A Jastrow factor for the transverse-field Ising model on an infinite decorated chain of four sites per cell

Each site has a spin ½ with Pauli matrices X, Y, Z, and a string is a product of these. H is the sum of h over all shifts of the site numbers by multiples of 4. Enclose the ground-state energy per cell, e₀, for
  (a) h = −3Z₁Z₃ − Z₂Z₃ − 2Z₂Z₄ − 2Z₂Z₅ − 3Z₄Z₅ − X₁ − 5X₂ − 2X₃ − 2X₄
  (b) h = Z₁Z₃ − 2Z₂Z₃ + Z₂Z₄ + Z₂Z₅ + 3Z₄Z₅ − 5X₁ − 5X₂ − 5X₃ − 5X₄

Bounds are rounded outwards (lower ones down, upper ones up). Percentages come from the rounded numbers as printed.

(a) Call a bond broken if its ZZ term is positive, and let ψ be the product of a factor x for each broken bond. No off-diagonal element of H is positive, so the least value of Hψ/ψ is a lower bound (Barta). Flipping a spin multiplies ψ by x for each of its bonds that breaks, and by 1/x for each that heals. Divide the size of each ZZ coupling into shares for its first and second site. Then Hψ/ψ is a sum over sites of a field term, the coefficient of X times those factors, and a bond term, the shares of the broken bonds minus those of the others. Each site can be minimized separately. Take
bond | x | shares of its two sites
1–3 | 1/2 | 5/4, 7/4
2–3 | 4/5 | 3/4, 1/4
2–4 | 3/4 | 3/2, 1/2
2–5 | 4/5 | 7/4, 1/4
4–5 | 1/2 | 2, 1
Each line names a site's bonds, up to shifts, and gives its field term plus its bond term for every pattern, in binary order with 1 for broken (00, 01, 10, 11 for two bonds):
  site 1 (2–5, 4–5, 1–3), x = (4/5, 1/2, 1/2), shares (1/4, 1, 5/4): −1/5 − 5/2, −4/5, −4/5 − 1/2, −16/5 + 2, −5/16 − 2, −5/4 + 1/2, −5/4, −5 + 5/2; least −27/10
  site 2 (2–3, 2–4, 2–5), x = (4/5, 3/4, 4/5), shares (3/4, 3/2, 7/4): −12/5 − 4, −15/4 − 1/2, −64/15 − 1, −20/3 + 5/2, −15/4 − 5/2, −375/64 + 1, −20/3 + 1/2, −125/12 + 4; least −77/12
  site 3 (1–3, 2–3), x = (1/2, 4/5), shares (7/4, 1/4): −4/5 − 2, −5/4 − 3/2, −16/5 + 3/2, −5 + 2; least −3
  site 4 (2–4, 4–5), x = (3/4, 1/2), shares (1/2, 2): −3/4 − 5/2, −3 + 3/2, −4/3 − 3/2, −16/3 + 5/2; least −13/4
So e₀ ≥ −27/10 − 77/12 − 3 − 13/4 = −461/30 ≥ −15.3667.

For an upper bound, take these blocks side by side (unnormalized, with Z = 1 on ↑), repeated every four sites:
  |↓↑⟩ + 4|↓↓⟩ on sites 1 and 3, with ⟨X₁⟩ = 0, ⟨Z₁⟩ = −1, ⟨X₃⟩ = 8/17, ⟨Z₃⟩ = −15/17, ⟨Z₁Z₃⟩ = 15/17
  |↑↑⟩ + 3|↑↓⟩ + 2|↓↑⟩ + 7|↓↓⟩ on sites 2 and 4, with ⟨X₂⟩ = 46/63, ⟨Z₂⟩ = −43/63, ⟨X₄⟩ = 34/63, ⟨Z₄⟩ = −53/63, ⟨Z₂Z₄⟩ = 37/63
A term's mean is the product of its parts' means in the blocks. This gives ⟨h⟩ = −3·(15/17) − (−43/63)·(−15/17) − 2·(37/63) − 2·(−43/63)·(−1) − 3·(−53/63)·(−1) − 5·(46/63) − 2·(8/17) − 2·(34/63) = −881/63 ≤ −13.9841.

Hence −15.3667 ≤ e₀ ≤ −13.9841, a gap of 9.9% of the trial energy's depth below the spectrum's mean (at 0). A ring of 12 sites gives −14.145 (uncertified).

(b) Take
bond | x | shares of its two sites
1–3 | 7/8 | 1/4, 3/4
2–3 | 4/5 | 1, 1
2–4 | 7/8 | 1/2, 1/2
2–5 | 7/8 | 1/2, 1/2
4–5 | 3/4 | 3/2, 3/2
The site terms are
  site 1 (2–5, 4–5, 1–3), x = (7/8, 3/4, 7/8), shares (1/2, 3/2, 1/4): −735/256 − 9/4, −15/4 − 7/4, −245/48 + 3/4, −20/3 + 5/4, −15/4 − 5/4, −240/49 − 3/4, −20/3 + 7/4, −1280/147 + 9/4; least −3797/588
  site 2 (2–3, 2–4, 2–5), x = (4/5, 7/8, 7/8), shares (1, 1/2, 1/2): −49/16 − 2, −4 − 1, −4 − 1, −256/49, −1225/256, −25/4 + 1, −25/4 + 1, −400/49 + 2; least −302/49
  site 3 (1–3, 2–3), x = (7/8, 4/5), shares (3/4, 1): −7/2 − 7/4, −175/32 + 1/4, −32/7 − 1/4, −50/7 + 7/4; least −151/28
  site 4 (2–4, 4–5), x = (7/8, 3/4), shares (1/2, 3/2): −105/32 − 2, −35/6 + 1, −30/7 − 1, −160/21 + 2; least −118/21
So e₀ ≥ −3797/588 − 302/49 − 151/28 − 118/21 = −1158/49 ≥ −23.6327.

For an upper bound, take these blocks side by side, repeated every four sites:
  5|↑↑⟩ + 4|↑↓⟩ + 4|↓↑⟩ + 5|↓↓⟩ on sites 2 and 3, with ⟨X₂⟩ = ⟨X₃⟩ = 40/41, ⟨Z₂⟩ = ⟨Z₃⟩ = 0, ⟨Z₂Z₃⟩ = 9/41
  3|↑↑⟩ + 4|↑↓⟩ + 4|↓↑⟩ + 3|↓↓⟩ on sites 4 and 5, with ⟨X₄⟩ = ⟨X₅⟩ = 24/25, ⟨Z₄⟩ = ⟨Z₅⟩ = 0, ⟨Z₄Z₅⟩ = −7/25
This gives ⟨h⟩ = −2·(9/41) + 3·(−7/25) − 5·(24/25) − 5·(40/41) − 5·(40/41) − 5·(24/25) ≤ −20.6351.

Hence −23.6327 ≤ e₀ ≤ −20.6351, a gap of 15% of the trial energy's depth below the spectrum's mean (at 0). A ring of 12 sites gives −20.753.